Local energies of the spin-(1, ½, 1) XXZ branched chain

Each cell n ∈ ℤ has spins aₙ, bₙ and cₙ of lengths 1, ½ and 1 (ħ = 1), and

H = Σₙ [aˣₙcˣₙ + aʸₙcʸₙ + cˣₙaˣₙ₊₁ + cʸₙaʸₙ₊₁ + 0.5 (aᶻₙcᶻₙ + cᶻₙaᶻₙ₊₁) + 1.5 (aˣₙbˣₙ + aʸₙbʸₙ) + 0.75 aᶻₙbᶻₙ].

Bound the ground-state energy per cell, e, by Barta's inequality with Jastrow functions.

Bounds are rounded outwards (lower ones down, upper ones and ⟨H⟩ up), but a fraction's decimal after ≈ is rounded to the nearest. Gaps come from the printed bounds.

Turning every aₙ by π about z leaves no positive off-diagonal element. The ground state is then nonnegative, so for any ψ > 0, e is an average of the local energy Hψ/ψ per cell over configurations, and at least its minimum. For spins of length s and z component m, put ψ = φ Π √binomial(2s, s + m). A step from m to m ± 1 then contributes s ∓ m in place of a square root. A pattern lists the sites in the order a₁, b₁, c₁, a₂, … and repeats. In patterns, +, 0 and − are m = 1, 0 and −1.

For φ = 1 the local energy is 1.375 on +↑+, −1.625 on +↑0, −4.625 on +↑−, −0.875 on +↓+, −3.875 on +↓0 and −6.875 on +↓−, and a search of all patterns finds nothing lower than −6.875.

For φ = Πₙ u^((aᶻₙ)²), lowering aᶻₙ and raising cᶻₙ multiplies φ by u^(−2aᶻₙ + 1); lowering cᶻₙ and raising aᶻₙ₊₁, by u^(2aᶻₙ₊₁ + 1); lowering aᶻₙ and raising bᶻₙ, by u^(−2aᶻₙ + 1) (with the values before the move).

pattern | local energy | at u = 5/3
+↑+ | 1.375 | 1.3750
+↑0 | 0.375 − 2u⁻¹ | −0.8250
+↑− | −0.625 − 4u⁻¹ | −3.0250
+↓+ | 0.625 − 1.5u⁻¹ | −0.2750
+↓− | −1.375 − 5.5u⁻¹ | −4.6750
0↑+ | −2.75u | −4.5833

Each piece of the local energy depends on at most three consecutive spins, so a configuration is a path through overlapping words, and the lowest is a cycle. The table shows a few, including the lowest from a search of them all, the pattern +↓−, so e ≥ −4.675.

For φ = Πₙ u^(2 aᶻₙbᶻₙ) v^(2 bᶻₙcᶻₙ) w^((cᶻₙ)²) t^(cᶻₙaᶻₙ₊₁), lowering aᶻₙ and raising cᶻₙ multiplies φ by u^(−2bᶻₙ) v^(2bᶻₙ) w^(2cᶻₙ + 1) t^(−cᶻₙ₋₁ + aᶻₙ₊₁); lowering cᶻₙ and raising aᶻₙ₊₁, by u^(2bᶻₙ₊₁) v^(−2bᶻₙ) w^(−2cᶻₙ + 1) t^(cᶻₙ − aᶻₙ₊₁ − 1); lowering aᶻₙ and raising bᶻₙ, by u^(2aᶻₙ − 1) v^(2cᶻₙ) t^(−cᶻₙ₋₁).

pattern | local energy | at u = 5/6, v = 8/7, w = 7/6, t = 7/9
+↑+ | 1.375 | 1.3750
+↑0 | 0.375 − u⁻¹vw − u⁻¹vwt | −2.4694
+↑− | −0.625 − 2(u⁻¹vw⁻¹t + u⁻¹vw⁻¹t²) | −3.8758
+↓+ | 0.625 − 1.5uv²t⁻¹ | −1.4741
+↓− | −1.375 − 1.5uv⁻²t − 2(uv⁻¹w⁻¹t + uv⁻¹w⁻¹t²) | −3.8478
0↑0 | −0.75u⁻¹ − 0.5(u⁻¹vwt⁻¹ + u⁻¹vw + uv⁻¹wt⁻¹ + uv⁻¹w) | −3.7008
+↓0−↑0 | −0.375 − uv⁻¹wt⁻¹ − 1.5u − uvw | −3.8299
+↓−−↑+ | −0.375 − 1.5uv⁻²t⁻¹ − 2uv⁻¹w⁻¹t⁻² | −3.6718

With words of five spins, the search finds no cycle below the pattern +↑−, so e ≥ −9767/2520 ≈ −3.8758.

A matrix-product state of bond dimension 32 gives e ≤ −3.354. Each row below optimizes one factor for every product of z components of its type and of even degree. Distances count places in the order above. The factors printed above were simplified, so a row of the same type can do better. A gap is the distance to −3.354 as a fraction of |e| ≈ 3.354.

products | factors | e ≥ | gap | some lowest patterns | ⟨H⟩ in ψ | time
one site | 2 | −4.637 | 38% | +↓−, 0↑0, −↑+ | −2.413 | 0.01 s
pairs, distance ≤ 1 | 5 | −3.787 | 13% | +↓−, 0↑0, −↑+ | −2.974 | 0.02 s
pairs, distance ≤ 2 | 8 | −3.599 | 7.3% | +↓−, −↑+, +↓0−↑0 | −3.216 | 0.04 s
pairs, distance ≤ 3 | 11 | −3.556 | 6.0% | +↓−, −↑+, +↑0−↓0 | −3.216 | 0.2 s
degree ≤ 4, distance ≤ 1 | 6 | −3.782 | 13% | +↓−, 0↑0, −↑+ | −2.983 | 0.03 s
degree ≤ 4, distance ≤ 2 | 16 | −3.568 | 6.4% | +↓−, −↑+, +↓0−↑0 | −3.155 | 0.1 s

So local energies and that state give −3.556 ≤ e ≤ −3.354. The lower bound comes from the optimized factors of the row “pairs, distance ≤ 3”, by a separate certificate that is not printed. For comparison, locally translation-invariant density matrices on seven spins give e ≥ −3.423 (3 s), a gap of 0.069, which is 2.9 times narrower than the 0.202 of local energies. Altogether, with those density matrices, −3.423 ≤ e ≤ −3.354.